Local energies for atoms coupled to cavities on an open chain of five sites

The bonds ⟨ij⟩ are 1–2, 2–3, 3–4, 4–5. N bosonic excitations hop by −Σ t(bᵢ†bⱼ + bⱼ†bᵢ). On sites 1 and 5 a two-level atom holds at most one, at energy δ, and elsewhere a cavity holds any number, at energy 0. Enclose the lowest eigenvalue E₀ for
  (a) N = 2; t = 1; δ = −3
  (b) N = 2; t = 1; δ = 1
  (c) N = 2; t = 3 on 1–2, 4–5 and 2 elsewhere; δ = 1

Bounds are rounded outwards (lower ones down, upper ones up). Percentages come from the rounded numbers as printed.

(a) Use the symmetric wavefunction ψ of the N positions, labelled by the sites' occupations. A hop from a site with n bosons then carries a factor n. No off-diagonal element is positive, so by Perron–Frobenius some ground state is nonnegative and has every symmetry. Up to the site permutation (1 5)(2 4), the amplitudes (with their weights) are ψ₁ on 11000 (4), ψ₂ on 10100 (4), ψ₃ on 10010 (4), ψ₄ on 10001 (2), ψ₅ on 02000 (2), ψ₆ on 01100 (4), ψ₇ on 01010 (2), ψ₈ on 00200 (1). The weight w counts the configurations that share an amplitude, times N!/Π nᵢ!. H is symmetric for the squared norm Σ wψ², and ⟨H⟩ = Σ wψ(Hψ)/Σ wψ². On the amplitudes, H acts as
  (Hψ)₁ = −3ψ₁ − ψ₂ − ψ₅
  (Hψ)₂ = −ψ₁ − 3ψ₂ − ψ₃ − ψ₆
  (Hψ)₃ = −ψ₂ − 3ψ₃ − ψ₄ − ψ₇
  (Hψ)₄ = −2ψ₃ − 6ψ₄
  (Hψ)₅ = −2ψ₁ − 2ψ₆
  (Hψ)₆ = −ψ₂ − ψ₅ − ψ₇ − ψ₈
  (Hψ)₇ = −2ψ₃ − 2ψ₆
  (Hψ)₈ = −4ψ₆
The row sums are −5, −6, −6, −8, −4, −4, −4, −4, so E₀ ≥ −8 (Gershgorin).

For any positive ψ, the lowest level is a weighted average of the entry-by-entry ratios Hψ/ψ, as the overlap of ψ with that nonnegative ground state shows. So the least ratio is a lower bound (Barta), while ⟨H⟩ is an upper bound. ψ = (1, 1, 1, 2, 1, 1, 1, 1) gives Hψ = (−5, −6, −7, −14, −4, −4, −4, −4), with ratios −5, −6, −7, −7, −4, −4, −4, −4. The least gives E₀ ≥ −7, and ⟨H⟩ = (−20 − 24 − 28 − 56 − 8 − 16 − 8 − 4)/(4 + 4 + 4 + 8 + 2 + 4 + 2 + 1) = −164/29 ≤ −5.6551.

ψ = (1, 2, 5, 14, 1, 1, 2, 1) gives Hψ = (−6, −13, −33, −94, −4, −6, −12, −4), with ratios of about −6, −6.5, −6.6, −6.71, −4, −6, −6, −4. The least gives E₀ ≥ −47/7 ≥ −6.7143, and ⟨H⟩ = (−24 − 104 − 660 − 2632 − 8 − 24 − 48 − 4)/(4 + 16 + 100 + 392 + 2 + 4 + 8 + 1) = −3504/527 ≤ −6.6489.

Hence −6.7143 ≤ E₀ ≤ −6.6489, a gap of 10% of the trial energy's depth below the best unsymmetrized configuration (at −6). Numerically (uncertified) E₀ ≈ −6.6678, so the lower bound has 71% of the slack.

(b) Now
  (Hψ)₁ = ψ₁ − ψ₂ − ψ₅
  (Hψ)₂ = −ψ₁ + ψ₂ − ψ₃ − ψ₆
  (Hψ)₃ = −ψ₂ + ψ₃ − ψ₄ − ψ₇
  (Hψ)₄ = −2ψ₃ + 2ψ₄
  (Hψ)₅ = −2ψ₁ − 2ψ₆
  (Hψ)₆ = −ψ₂ − ψ₅ − ψ₇ − ψ₈
  (Hψ)₇ = −2ψ₃ − 2ψ₆
  (Hψ)₈ = −4ψ₆
The row sums are −1, −2, −2, 0, −4, −4, −4, −4, so E₀ ≥ −4.

ψ = (2, 2, 2, 1, 4, 5, 4, 6) gives Hψ = (−4, −7, −5, −2, −14, −16, −14, −20), with ratios of about −2, −3.5, −2.5, −2, −3.5, −3.2, −3.5, −3.33. The least gives E₀ ≥ −7/2 = −3.5, and ⟨H⟩ = (−32 − 56 − 40 − 4 − 112 − 320 − 112 − 120)/(16 + 16 + 16 + 2 + 32 + 100 + 32 + 36) = −3.184.

ψ = (4, 6, 5, 2, 11, 14, 12, 17) gives Hψ = (−13, −17, −15, −6, −36, −46, −38, −56), with ratios of about −3.25, −2.83, −3, −3, −3.27, −3.29, −3.17, −3.29. The least gives E₀ ≥ −56/17 ≥ −3.2942, and ⟨H⟩ = (−208 − 408 − 300 − 24 − 792 − 2576 − 912 − 952)/(64 + 144 + 100 + 8 + 242 + 784 + 288 + 289) = −6172/1919 ≤ −3.2162.

Hence −3.2942 ≤ E₀ ≤ −3.2162, a gap of 2.4% of the trial energy's depth below the best unsymmetrized configuration (at 0). Numerically E₀ ≈ −3.2223, so the lower bound has 92% of the slack.

(c) Now
  (Hψ)₁ = ψ₁ − 2ψ₂ − 3ψ₅
  (Hψ)₂ = −2ψ₁ + ψ₂ − 2ψ₃ − 3ψ₆
  (Hψ)₃ = −2ψ₂ + ψ₃ − 3ψ₄ − 3ψ₇
  (Hψ)₄ = −6ψ₃ + 2ψ₄
  (Hψ)₅ = −6ψ₁ − 4ψ₆
  (Hψ)₆ = −3ψ₂ − 2ψ₅ − 2ψ₇ − 2ψ₈
  (Hψ)₇ = −6ψ₃ − 4ψ₆
  (Hψ)₈ = −8ψ₆
The row sums are −4, −6, −7, −4, −10, −9, −10, −8, so E₀ ≥ −10.

ψ = (2, 3, 3, 2, 4, 5, 5, 5) gives Hψ = (−16, −22, −24, −14, −32, −37, −38, −40), with ratios of about −8, −7.33, −8, −7, −8, −7.4, −7.6, −8. The least gives E₀ ≥ −8, and ⟨H⟩ = (−128 − 264 − 288 − 56 − 256 − 740 − 380 − 200)/(16 + 36 + 36 + 8 + 32 + 100 + 50 + 25) = −2312/303 ≤ −7.6303.

ψ = (9, 12, 12, 8, 17, 19, 19, 20) gives Hψ = (−66, −87, −93, −56, −130, −148, −148, −152), with ratios of about −7.33, −7.25, −7.75, −7, −7.65, −7.79, −7.79, −7.6. The least gives E₀ ≥ −148/19 ≥ −7.7895, and ⟨H⟩ = (−2376 − 4176 − 4464 − 896 − 4420 − 11248 − 5624 − 3040)/(324 + 576 + 576 + 128 + 578 + 1444 + 722 + 400) = −9061/1187 ≤ −7.6335.

Hence −7.7895 ≤ E₀ ≤ −7.6335, a gap of 2.0% of the trial energy's depth below the best unsymmetrized configuration (at 0). Numerically E₀ ≈ −7.6394, so the lower bound has 96% of the slack.